Sobolev's inequality for an ellipsoidal well

(a) A particle in three dimensions has H = −∇² − λv (ħ²/2m = 1), with v = 1/(s(s + 1)³) and s² = 2x² + xy + 2y² + 2yz + z². Enclose the coupling λ* above which it binds.
(b) As in (a), with s² = 2x² + xy + 2y² + 2yz + 9z².

Bounds are rounded outwards (lower ones down, upper ones up). Their gap and ratio come from the rounded numbers as printed.

(a) Sobolev's inequality ∫|∇ψ|² ≥ 3(π/2)^(4/3)‖ψ‖₆² and Hölder's exclude binding while λ(∫v^(3/2))^(2/3) ≤ 3(π/2)^(4/3). The form s² has the matrix [[2, 1/2, 0], [1/2, 2, 1], [0, 1, 1]], with determinant 7/4 and trace 5. As ∫s²v^(3/2) ds = 16/105, ∫v^(3/2) = 4π·(16/105)/√(7/4) = 128√7·π/735, and λ* ≥ 3(77175π²/262144)^(1/3) > 4.28.

For a trial function f(s), cut off far out, |∇s|² averages to a third of the trace. Here f = 1/(s + 1) has ∫s²f′² ds = 1/3 and ∫s²vf² ds = 1/12, so λ* ≤ (5/3)·(1/3)/(1/12) = 20/3 < 6.67.

So 4.28 ≤ λ* ≤ 6.67, a gap of 36% of the upper bound. The bounds' ratio is 1.56, of which a factor 1.38 is the arithmetic over the geometric mean of the matrix's eigenvalues.

(b) The form s² has the matrix [[2, 1/2, 0], [1/2, 2, 1], [0, 1, 9]], with determinant 127/4 and trace 13. As ∫s²v^(3/2) ds = 16/105, ∫v^(3/2) = 4π·(16/105)/√(127/4) = 128√127·π/13335, and λ* ≥ 3(1400175π²/262144)^(1/3) > 11.24.

Here f = 1/(s + 1) has ∫s²f′² ds = 1/3 and ∫s²vf² ds = 1/12, so λ* ≤ (13/3)·(1/3)/(1/12) = 52/3 < 17.34.

So 11.24 ≤ λ* ≤ 17.34, a gap of 35% of the upper bound. The bounds' ratio is 1.54, of which a factor 1.37 is the arithmetic over the geometric mean of the matrix's eigenvalues.